When does the well e^(−r) + 4e^(−3r/2) first bind in the s wave? Pointwise and averaged bounds

Take H = −∇² − g v(r) (ħ = 1, mass ½) in the continuum in three dimensions, with v(r) = e^(−r) + 4e^(−3r/2). Bound states with ℓ = 0 appear at g = g₁, g₂, …. Write the radial function at zero energy as f/r, and bound g₁ by iterating from f₀ = 1 − e^(−2r). Compare the start 1 − e^(−3r), and the case of v multiplied by e^(−r).

Bounds are rounded outwards (lower ones down, upper ones up), and Temple's parameter ρ is rounded down. Errors and gaps come from the printed numbers.

Let h = Gf be the bounded solution of −h″ = v f with h(0) = 0. G has a positive kernel and eigenvalues 1/gⱼ, so g₁ lies between the extremes of f/Gf for any positive f (Collatz–Wielandt). Put fₙ₊₁ = Gfₙ.

v f₀ = e^(−r) + 4e^(−3r/2) − e^(−3r) − 4e^(−7r/2)
f₁ = 344/147 − e^(−r) − 16e^(−3r/2)/9 + e^(−3r)/9 + 16e^(−7r/2)/49
f₀/f₁ has its minimum 1/(344/147) = 147/344 ≈ 0.42733 at r = ∞, and has its maximum, from the slopes, 2/(46/21) = 21/23 ≈ 0.91304 at r = 0.
v f₁ = 344e^(−r)/147 + 1376e^(−3r/2)/147 − e^(−2r) − 52e^(−5r/2)/9 − 64e^(−3r)/9 + e^(−4r)/9 + 340e^(−9r/2)/441 + 64e^(−5r)/49
f₂ = 9457027/2041200 − 344e^(−r)/147 − 5504e^(−3r/2)/1323 + e^(−2r)/4 + 208e^(−5r/2)/225 + 64e^(−3r)/81 − e^(−4r)/144 − 1360e^(−9r/2)/35721 − 64e^(−5r)/1225
f₁/f₂ has its minimum (344/147)/(9457027/2041200) = 33436800/66199189 ≈ 0.50509 at r = ∞, and has its maximum, from the slopes, (46/21)/(8753/2268) = 4968/8753 ≈ 0.56758 at r = 0. Then f₃ and f₄ are found in the same way, but not written out.

G is symmetric, so aᵢ₊ⱼ = ∫₀^∞ v fᵢ fⱼ dr depends only on i + j, and each aₖ/aₖ₊₁ is a Rayleigh quotient above g₁.
a₀ = 1 + 8/3 − 2/3 − 16/7 + 1/5 + 8/11 = 632/385 ≈ 1.641558
a₁ = 10970143/3611790 ≈ 3.037315, a₀/a₁ ≈ 0.5404637
a₂ ≈ 5.7448021, a₁/a₂ ≈ 0.5287066
a₃ ≈ 10.910922, a₂/a₃ ≈ 0.5265185
a₄ ≈ 20.739266, a₃/a₄ ≈ 0.5260997

Temple's inequality needs a number ρ ≤ g₂. Here Tr G = ∫ r v dr = 25/9 ≈ 2.7778, so g₁ ≤ a₁/a₂ ≤ 0.5288 gives g₂ ≥ 1/(25/9 − 1/0.5288) ≥ 1.12. With ρ = 1.12, g₁ ≥ (ρaₖ₊₁ − aₖ)/(ρaₖ₊₂ − aₖ₊₁) if the numerator is positive, and k = 0 gives about 1.76023/3.39686. The row for fₙ gives the extremes of fₙ₋₁/fₙ, and then Temple's lower and Rayleigh's upper bound from the unrounded moments up to a₂ₙ, each pair with its relative gap.

iterate | least ratio | greatest | gap/g₁ | Temple | Rayleigh | gap/g₁
f₁ | 0.427 | 0.914 | 93% | 0.5181 | 0.5288 | 2.0%
f₂ | 0.505 | 0.568 | 12% | 0.52572 | 0.52610 | 0.072%
f₃ | 0.5217 | 0.5331 | 2.2% | 0.525989 | 0.5260031 | 0.0027%
f₄ | 0.52514 | 0.5274 | 0.43% | 0.52599884 | 0.52599938 | 0.00010%

A validated node count gives 0.525999232 < g₁ < 0.525999233, and g₂ ≈ 2.701. Measured from the middle of that interval, the last step divided the least ratio's error by 5.0 and Rayleigh's by 26. Knowing g₂ ≥ 2.7 would raise Temple's bound at f₂ to 0.52599839, and cut its error from 0.053% to 0.00016%.

Starting instead from f₀ = 1 − e^(−3r):
v f₀ = e^(−r) + 4e^(−3r/2) − e^(−4r) − 4e^(−9r/2)
f₁ = 3263/1296 − e^(−r) − 16e^(−3r/2)/9 + e^(−4r)/16 + 16e^(−9r/2)/81
f₀/f₁ has its minimum 1/(3263/1296) = 1296/3263 ≈ 0.39718 at r = ∞, and has its maximum, from the slopes, 3/(91/36) = 108/91 ≈ 1.1868 at r = 0.
v f₁ = 3263e^(−r)/1296 + 3263e^(−3r/2)/324 − e^(−2r) − 52e^(−5r/2)/9 − 64e^(−3r)/9 + e^(−5r)/16 + 145e^(−11r/2)/324 + 64e^(−6r)/81
f₂ = 14902663/2940300 − 3263e^(−r)/1296 − 3263e^(−3r/2)/729 + e^(−2r)/4 + 208e^(−5r/2)/225 + 64e^(−3r)/81 − e^(−5r)/400 − 145e^(−11r/2)/9801 − 16e^(−6r)/729
f₁/f₂ has its minimum (3263/1296)/(14902663/2940300) = 29611725/59610652 ≈ 0.49675 at r = ∞, and has its maximum, from the slopes, (91/36)/(15239/3564) = 1287/2177 ≈ 0.59118 at r = 0.
a₀ = 1 + 8/3 − 1/2 − 16/9 + 1/7 + 8/15 = 1301/630 ≈ 2.065079
a₁ ≈ 3.6958153, a₀/a₁ ≈ 0.5587615
a₂ ≈ 6.9476756, a₁/a₂ ≈ 0.5319499
So a₁/a₂ gives g₁ ≤ 0.5320, an error of 1.1% instead of 0.53%, and f₁/f₂ lies between 0.496 and 0.592, a gap of 18% instead of 12%.

For v multiplied by e^(−r), from f₀ = 1 − e^(−2r):
v f₀ = e^(−2r) + 4e^(−5r/2) − e^(−4r) − 4e^(−9r/2)
f₁ = 20411/32400 − e^(−2r)/4 − 16e^(−5r/2)/25 + e^(−4r)/16 + 16e^(−9r/2)/81
f₀/f₁ has an interior minimum just above 1.575 at r ≈ 1.3, and has its maximum, from the slopes, 2/(173/180) = 360/173 ≈ 2.0809 at r = 0. Then f₂ is found in the same way, but not written out.
a₀ = 1/2 + 8/5 − 1/2 − 16/9 + 1/6 + 8/13 = 707/1170 ≈ 0.6042735
a₁ ≈ 0.37010220, a₀/a₁ ≈ 1.632721
a₂ ≈ 0.22709857, a₁/a₂ ≈ 1.629699
a₃ ≈ 0.13939308, a₂/a₃ ≈ 1.629195
a₄ ≈ 0.085564226, a₃/a₄ ≈ 1.629105
Tr G = 89/100 = 0.89 and g₁ ≤ a₁/a₂ ≤ 1.63 allow ρ = 3.61. Temple's quotient at f₂ is about 0.2761104/0.1694938, so the moments give 1.629029 ≤ g₁ ≤ 1.629105, while f₁/f₂ lies between 1.614 and 1.669. These gaps are 0.0047% and 3.4% of the node count's g₁ ≈ 1.6291.